A two-dimensional acceptor with heavy–light hole mixing

In effective atomic units H = ½p² + 0.1[(p_x² − p_y²)σ_x + 2p_xp_yσ_y] − ½σ_z − 1/r, with Pauli matrices σ for the two hole subbands. Enclose E, the lowest level with F_z = L_z + σ_z = 1, in the 2D continuum.

Bounds are rounded outwards (lower ones down, upper ones up), and each ε up to which W ≥ 0 is proved is rounded down. Gaps and percentages come from the printed numbers.

The bands' inverse masses are 0.8 and 1.2. At p = 0 the states σ_z = 1, −1 have energies −0.5 and 0.5, so the lowest edge is E₀ = −0.5. The kinetic energy is ½p·Gp for a 4×4 matrix G, whose symmetric choice has eigenvalues 0.6, 1 (×2) and 1.4. The momenta commute, so 0.2iε_abσ_z can be added to G_ab for free, which makes them 0.8 (×3) and 1.6.

The kinetic energy is at least 0.4p², and the sector's lowest Coulomb level has n = 1/2, so E ≥ −1/(2·0.8·0.5²) − 0.5 ≥ −3.000. From above, the trial function e^(−λr) with n, m, spin = 1/2, 0, ↑ has ⟨H⟩ = 0.5λ² − 2λ − 0.5, and λ = 2 gives E ≤ −2.5.

To prove E ≥ ε, show that H − ε has no negative eigenvalue. For a share t of the kinetic energy, write H − ε = [t(p² + λ²)/2 − 1/r] + W. The bracket is diagonal in the Sturmians, which are Coulomb functions with the common exponent λ and ⟨1/r⟩ = 1. Its entries are tλn − 1, with n = radial nodes + |m| + ½, so only the first few are negative. W is a sum of squares ‖Xψ‖². Projecting each Xψ on a few Sturmians can only lower it, and leaves a finite matrix (Bazley–Fox).

Take t = 0.79, λ = 2.35 and ε = −2.682, so that W = ½p·(G − 0.79)p + diag(0.0006125, 1.0006125). Drop the last term, which is positive. Let c₁ to c₁₀ be ψ's coefficients on (n, m, spin) = (1/2, 0, ↑), (3/2, 0, ↑), (5/2, 0, ↑), (5/2, 2, ↓), (7/2, 0, ↑), (7/2, 2, ↓), (9/2, 0, ↑), (9/2, 2, ↓), (11/2, 0, ↑), (11/2, 2, ↓). The bracket is nonnegative on all others, and on these it gives
  −0.07175c₁² + 1.78475c₂² + 3.64125c₃² + 3.64125c₄² + 5.49775c₅² + 5.49775c₆² + 7.35425c₇² + 7.35425c₈² + 9.21075c₉² + 9.21075c₁₀².
Projected on n ≤ 9/2, the term in p·(G − t)p adds
  0.1152(c₁ + (6/7)c₂ − (5/14)c₃ − 2.083c₄ − (1/2)c₅ − (5√30/21)c₆ − (9/14)c₇ − (15√10/49)c₈ − (5/14)c₉ − 0.4929c₁₀)²
  + 0.2115(c₂ + (3/4)c₃ + (5√6/42)c₄ − (7/12)c₅ − (5√30/18)c₆ − (3/4)c₇ − (5√10/14)c₈ − (5/12)c₉ − 0.5751c₁₀)²
  + 0.2776(c₃ + (10√6/63)c₄ + (5/9)c₅ + 0.2898c₆ − c₇ − (10√10/21)c₈ − (5/9)c₉ − 0.7667c₁₀)²
  + 0.05683(c₄ + 0.4224c₆ − 0.06435c₈ − 0.03277c₁₀)²
  + 0.2742(c₅ + (2√30/21)c₆ − c₉ − (2√210/21)c₁₀)²
  + 0.06501(c₆ + 0.4589c₈ − 0.07756c₁₀)²
  + 0.06381(c₈ + (√21/7)c₁₀)²
  + 0.03413(c₁₀)².
The sum has the diagonal 0.0435, 2.08, 4.05, 4.26, 5.96, 6.36, 7.80, 8.44, 9.62, 10.1. Eliminating c₁₀ down to c₁ gives the pivots 10.1, 9.59, 8.40, 7.73, 6.33, 5.90, 4.24, 3.98, 2.02, 0.021. With no negative pivots, E ≥ −2.682.

Now every square is projected on n ≤ N + 1. The upper bound is Rayleigh–Ritz's on n ≤ N, with its own λ, and both are checked in interval arithmetic.
N | functions | λ | t | lower | upper | gap/binding | seconds, given λ
1/2 | 1 | 2.3 | 0.79 | −2.69 | −2.500 | 0.092 | 0.03
3/2 | 2 | 2.3 | 0.79 | −2.621 | −2.500 | 0.059 | 0.03
5/2 | 4 | 2.3 | 0.79 | −2.596 | −2.5487 | 0.023 | 0.03
9/2 | 8 | 2.3 | 0.78 | −2.577 | −2.5560 | 0.010 | 0.03
13/2 | 12 | 2.3 | 0.78 | −2.570 | −2.5573 | 0.0062 | 0.03
19/2 | 18 | 2.3 | 0.78 | −2.5642 | −2.55789 | 0.0031 | 0.03
27/2 | 26 | 2.3 | 0.77 | −2.5617 | −2.55806 | 0.0018 | 0.03
39/2 | 38 | 2.3 | 0.77 | −2.5600 | −2.55813 | 9.1e-4 | 0.04
55/2 | 54 | 2.3 | 0.77 | −2.55913 | −2.55815 | 4.8e-4 | 0.04
79/2 | 78 | 2.3 | 0.77 | −2.55866 | −2.55816 | 2.4e-4 | 0.06
111/2 | 110 | 2.3 | 0.77 | −2.55842 | −2.55816 | 1.3e-4 | 0.08
159/2 | 158 | 2.3 | 0.77 | −2.55829 | −2.55816 | 6.3e-5 | 0.2
The binding energy obeys 2.05816 ≤ E₀ − E ≤ 2.05829, and relative gaps use its lower end. The earlier lower bounds fall short of the best upper one by 21% (heaviest mass) and 6.0% (the worked projection).

At N = 159/2 and λ = 2.3, a small t leaves more Sturmians with tλn < 1, and a large t makes W ≥ 0 fail sooner:
t | 1/(tλ) | W ≥ 0 is proved up to ε = | lower
0.08 | 5.43 | −0.712 | −2.5646
0.2 | 2.17 | −1.029 | −2.5602
0.4 | 1.09 | −1.558 | −2.55890
0.77 | 0.565 | −2.537 | −2.55829
0.78 | 0.557 | −2.5631 | −2.56311

The best Ritz function's moments (uncertified), with the first trial's in brackets, are ⟨1/r⟩ ≈ 4.13 (4.00), ⟨r⟩ ≈ 0.487 (0.500), ⟨p²⟩ ≈ 4.37 (4.00) and ⟨σ_z⟩ ≈ 0.986 (1.00). The weights of abs(m) = 0 and 2 are 0.9930 and 0.0070.

Varying the coefficient of −σ_z:
coefficient of −σ_z | E₀ | binding at least | at most
0 | 0 | 2.0667 | 2.0669
0.25 | −0.25 | 2.0620 | 2.0622
0.5 | −0.5 | 2.0581 | 2.0583
1 | −1 | 2.0521 | 2.0524
2 | −2 | 2.0440 | 2.0443

The sector's lowest level of H + gσ_z is concave in g, and its slope is the mean ⟨σ_z⟩. So the chords between lower bounds at ±g and E ≤ −2.55816 enclose that mean.
g | lower at g | lower at −g | mean ≥ | ≤
0.1 | −2.45975 | −2.65694 | 0.9841 | 0.9878
0.01 | −2.54844 | −2.56815 | 0.972 | 0.999
0.002 | −2.55632 | −2.56027 | 0.92 | 1.06